Ground-state phase diagram of the Ising model on the Shastry–Sutherland lattice

The infinite Shastry–Sutherland lattice has sites (1,−2), (−2,−1), (2,1), (−1,2), repeated with periods (6,0) and (0,6), with metric R² = x² + y². Each site has a spin σ = ±1, and H = Σ J σᵢσⱼ − Σ h σᵢ, counting each pair once, with couplings labelled by symmetry class.

class | R² | example | pairs per site
1 | 8 | (4,−1) to (2,1) | 1/2
2 | 10 | (2,1) to (−1,2) | 2
3 | 20 | (−2,−1) to (2,1) | 1

Bound the ground-state energy per site, E₀, for all real J₁, J₂, J₃ and h.

With spatial averages M = ⟨σ⟩ and C = ⟨σᵢσⱼ⟩, the energy per site is E = −hM + (1/2)J₁C₁ + 2J₂C₂ + J₃C₃. An inequality that holds in every state of a small cluster can be averaged over all the cluster's symmetry images. That makes it a linear constraint on these moments in any configuration, periodic or not. Below, a, b, c, … are the values on a cluster's sites, in order, and brackets give the classes of their pairs. A star marks the image under reversal of all spins.

On the pair a (−2,−1), b (2,1) [in class 3], L₁ = ⟨(1−a)(1−b)⟩ = 1 − 2M + C₃ ≥ 0.
On (2,1), (−1,2) [in class 2], L₂ = ⟨(1−a)(1−b)⟩ = 1 − 2M + C₂ ≥ 0.
On (4,−1), (2,1) [in class 1], L₃ = ⟨(1−a)(1−b)⟩ = 1 − 2M + C₁ ≥ 0.
On the right triangle a (1,−2), b (2,1), c (−1,2) [ab, bc in class 2; ac in 3], ⟨(a−b+c)²⟩ = 3 − 4C₂ + 2C₃ ≥ 1, as the sum is odd, so L₄ = 1 − 2C₂ + C₃ ≥ 0.
On (2,1), (−1,2), (1,4) [bc in 1; ab, ac in 2], (b+c−a)² ≥ 1 gives L₅ = 1 + C₁ − 2C₂ ≥ 0.
On the sites of L₅, (a+b+c)² ≥ 1 gives L₆ = 1 + C₁ + 2C₂ ≥ 0.
On the square a (1,−2), b (−2,−1), c (2,1), d (−1,2) [ab, ac, bd, cd in 2; ad, bc in 3], ⟨(a+b+c+d−1)²⟩ = 5 − 8M + 8C₂ + 4C₃ ≥ 1, so L₇ = 1 − 2M + 2C₂ + C₃ ≥ 0.
On a (1,−2), b (−4,1), c (2,1), d (−1,2), e (1,4) [de in 1; ac, bd, cd, ce in 2; ad in 3; ab, be in a further class 5, with R² = 34; ae, bc in a further class 6, with R² = 36], ⟨(b+c+2d+e−a−1)²⟩ = 9 − 8M + 4C₁ + 8C₂ − 4C₃ ≥ 1, so L₈ = 2 − 2M + C₁ + 2C₂ − C₃ ≥ 0.

These and their starred images, with the obvious 1 − C₁ ≥ 0 and 1 − C₃ ≥ 0, enclose a polytope with 14 vertices, listed here up to reversal. As E is linear, its least value at a vertex bounds E₀ from below.

vertex | k with Lₖ = 0 | M | C₁ | C₂ | C₃ | E
I | 1, 2, 3, 4, 5 | 1 | 1 | 1 | 1 | (J₁ + 4J₂ + 2J₃ − 2h)/2
II | 1, 2, 3, 7 | 1/2 | 0 | 0 | 0 | −h/2
III | 2, 2*, 6, 7, 7*, 8, 8* | 0 | 1 | −1 | 1 | (J₁ − 4J₂ + 2J₃)/2
IV | 1, 1*, 3, 3*, 4, 5, 6, 7, 7* | 0 | −1 | 0 | −1 | (−J₁ − 2J₃)/2
V | 1, 2, 7 | 1/2 | 1 | 0 | 0 | (J₁ − h)/2
VI | 2, 3, 8 | 1/2 | 0 | 0 | 1 | (2J₃ − h)/2
VII | 1, 1*, 4, 7, 7* | 0 | 1 | 0 | −1 | (J₁ − 2J₃)/2
VIII | 3, 3*, 5, 6, 8, 8* | 0 | −1 | 0 | 1 | (2J₃ − J₁)/2
IX | 2, 3, 6, 7, 8 | 1/3 | −1/3 | −1/3 | 1/3 | (2J₃ − J₁ − 4J₂ − 2h)/6

Periodic structures realize these:
I: σ = +1 everywhere.
II: σ = −1 only where x − y ≡ 2 mod 3 (4-site cell).
III: σ = −1 only where x ≡ 1 mod 2 (4-site cell).
IV: σ = −1 only where y ≡ 1 mod 3 (4-site cell).
V: σ = −1 only where x + y ≡ 1, 5 mod 12 (8-site cell).
VI: σ = −1 only where x + y ≡ 1, 11 mod 12 (8-site cell).
VII: σ = −1 only where x + y ≡ 1 mod 4 (8-site cell).
VIII: σ = −1 only where 3x + y ≡ 1, 11 mod 12 (8-site cell).
IX: σ = −1 only where y ≡ 1, 5 mod 9 (12-site cell).

As all 14 are realized, the bound is always exact. A realized vertex is a ground state wherever no adjacent vertex (in brackets) is lower, for example:
VII: 2J₂ + 2J₃ ≥ h (I), 2J₂ + 2J₃ + h ≥ 0 (I*), J₃ ≥ J₂ (III), J₁ ≤ 0 (IV), 2J₃ ≥ h (V), 2J₃ + h ≥ 0 (V*).
VIII: J₁ + 2J₂ ≥ h (I), J₁ + 2J₂ + h ≥ 0 (I*), J₁ ≥ 2J₂ (III), J₃ ≤ 0 (IV), J₁ ≥ h (VI), J₁ + h ≥ 0 (VI*), J₁ ≥ 2J₂ + 2J₃ + h (IX), J₁ + h ≥ 2J₂ + 2J₃ (IX*).
IX: J₁ + 4J₂ ≥ 2J₃ + h (II), 2J₁ + 2J₃ + h ≥ 4J₂ (III), 2J₂ + h ≥ J₁ + 4J₃ (IV), J₁ + 4J₂ + 4J₃ ≥ h (VI), 2J₂ + 2J₃ + h ≥ J₁ (VIII).

The last table starts from the box in which each moment has its own range, and admits the Lₖ by cluster size. It counts the region's vertices and those that a structure realizes. The searches whose results were kept took under 0.01 s, with candidate clusters and inequalities already listed.

inequalities | vertices | realized | relative volume
none | 16 | 2 | 8.35
up to 2 sites | 9 | 3 | 2.09
up to 3 sites | 11 | 6 | 1.18
up to 4 sites | 14 | 12 | 1.01
up to 5 sites | 14 | 14 | 1.00